Sturmian bounds for H₆⁵⁺ as a piece of the face-centred cubic lattice

Nuclei 1–6, each of charge 1, are fixed at (0,0,0), (0,1,1), (0,2,0), (1,0,1), (1,1,2) and (2,0,0), in units of 2/√2. An electron in ℝ³, at distances r₁, …, r₆ from them, has H = −½Δ − 1/r₁ − … − 1/r₆ in atomic units. We enclose its ground energy E.

Bounds are rounded outwards (lower ones down, upper ones up), and the ratios Mv/v up for E's lower bound and down for its upper one. Gaps and percentages of −E come from the printed bounds.

The point group Cs makes the sites within {2,4} and {3,6} equivalent. The table gives the distances Rᵢⱼ, the potential of the other charges Zⱼ, and ⟨H⟩ (rounded up) in each nucleus's own 1s orbital. Distances, overlaps and matrices are shown rounded, but used unrounded.
site | to 1 | to 2 | to 3 | to 4 | to 5 | to 6 | Σ Zⱼ/Rᵢⱼ | 1s energy
1 | 0 | 2 | 2.83 | 2 | 3.46 | 2.83 | 2.00 | −2.43
2 | 2 | 0 | 2 | 2 | 2 | 3.46 | 2.29 | −2.67
3 | 2.83 | 2 | 0 | 3.46 | 3.46 | 4 | 1.68 | −2.14
5 | 3.46 | 2 | 3.46 | 2 | 0 | 3.46 | 1.87 | −2.30
Site 2 gives E ≤ −2.67, and merging all 6 units of charge gives E ≥ −18.

In the inner product of −½Δ + k²/2, k/rᵢ = Σₙ Pᵢₙ/n, where Pᵢₙ projects on the n² Sturmians of shell n about site i (hydrogen orbitals, all with exponent k). So H ≥ −k²/2 exactly when K = Σ ZᵢPᵢₙ/n is at most k (Birman–Schwinger). Past shell N, replacing 1/n by 1/(N+1) raises K and gives a lower bound on E, while replacing it by 0 gives an upper bound. As Σₙ Pᵢₙ = 1, either leaves a finite matrix.

For N = 1, K ≤ 3 + ½Σ ZᵢPᵢ₁, and that sum's nonzero eigenvalues are those of Mᵢⱼ = S(Rᵢⱼ)Zⱼ, with the overlap S(R) = (1+kR)e^(−kR). For a positive v, the top one lies between the least and greatest (Mv)ᵢ/vᵢ (Collatz–Wielandt). At k = 3.55, S(2) = 0.0067 and the rest are under 0.0005. With v = 1 the greatest ratio is 1.027. So K ≤ 3 + 1.027/2 ≤ 3.55, and E ≥ −6.30125.
For the upper bound, K ≥ Σ ZᵢPᵢ₁. At k = 1.55, S(2) = 0.185, S(2.83) = 0.067, S(3.46) = 0.030 and S(4) = 0.015. Here are M, with its columns summed over equivalent sites, and a v:
M | 1 | 2,4 | 3,6 | 5 | v | Mv/v
1 | 1 | 0.369 | 0.134 | 0.030 | 3 | 1.611
2 | 0.185 | 1.185 | 0.214 | 0.185 | 4 | 1.568
3 | 0.067 | 0.214 | 1.015 | 0.030 | 2 | 1.588
5 | 0.030 | 0.369 | 0.059 | 1 | 3 | 1.561
So K reaches 1.561 ≥ 1.55, and E ≤ −1.20125.

More shells, with k tuned, give these bounds in interval arithmetic. Only functions invariant under Cs are needed, as the ground state is positive.
N | functions | tail 6/(N+1) | lower | upper | gap/(−E) | time
1 | 4 | 3 | −6.17 | −1.22 | 166% | 20 ms
2 | 18 | 2 | −3.77 | −1.86 | 64% | 20 ms
3 | 48 | 3/2 | −3.17 | −2.42 | 25% | 20 ms
4 | 100 | 6/5 | −3.05 | −2.78 | 9.1% | 20 ms
6 | 294 | 6/7 | −3.002 | −2.962 | 1.3% | 60 ms
8 | 648 | 2/3 | −2.994 | −2.976 | 0.60% | 0.3 s
11 | 1584 | 1/2 | −2.9896 | −2.9828 | 0.23% | 2.4 s
From N = 6 to 11 the gap falls like N^−2.9. The upper bound passes site 2's −2.67 by N = 4. An uncertified Ritz calculation in 294 Gaussians gives −2.9872.

A cut only misprices the weight beyond it. Here, uncertified, are the N = 11 trial state's weights ⟨Pᵢₙ⟩ in percent, the Gaussians' ⟨1/rᵢ⟩ = −∂E/∂Zᵢ, and the same derivative of the N = 2 lower bound.
site | n=1 | 2 | 3 | 4 | 5 | 6 | n>6 | ⟨1/rᵢ⟩ | at N=2
1 | 11.0 | 24.0 | 34.8 | 22.4 | 4.6 | 1.1 | 2.1 | 0.618 | 1.07
2 | 27.8 | 33.5 | 25.4 | 9.9 | 1.4 | 0.7 | 1.3 | 0.837 | 1.34
3 | 1.8 | 7.3 | 21.6 | 33.3 | 23.4 | 7.2 | 5.4 | 0.408 | 0.860
5 | 6.4 | 17.8 | 33.3 | 29.1 | 9.3 | 1.5 | 2.6 | 0.537 | 1.04
So ⟨−½Δ⟩ ≈ −2.987 + 0.618 + 2×0.837 + 2×0.408 + 0.537 ≈ 0.66. Cutting only some sites from 8 shells to 2 drops the lower bound from −2.994 to −3.300 for {3,6} (10% of −E), −3.077 for {5} (2.8%), −3.053 for {1} (2.0%) and −3.052 for {2,4} (1.9%).

Taking one nucleus away, with the others fixed, releases its repulsion less the rise in E:
removed | N | new E | repulsion lost | net energy released
1 | 10 | [−2.4685, −2.4599] | [1.9957, 1.9958] | [1.466, 1.482]
2 | 8 | [−2.354, −2.336] | [2.2886, 2.2887] | [1.635, 1.660]
3 | 8 | [−2.617, −2.603] | [1.6809, 1.6810] | [1.294, 1.316]
5 | 10 | [−2.5228, −2.5150] | [1.8660, 1.8661] | [1.391, 1.407]
Losing nucleus 2 provably releases most among these.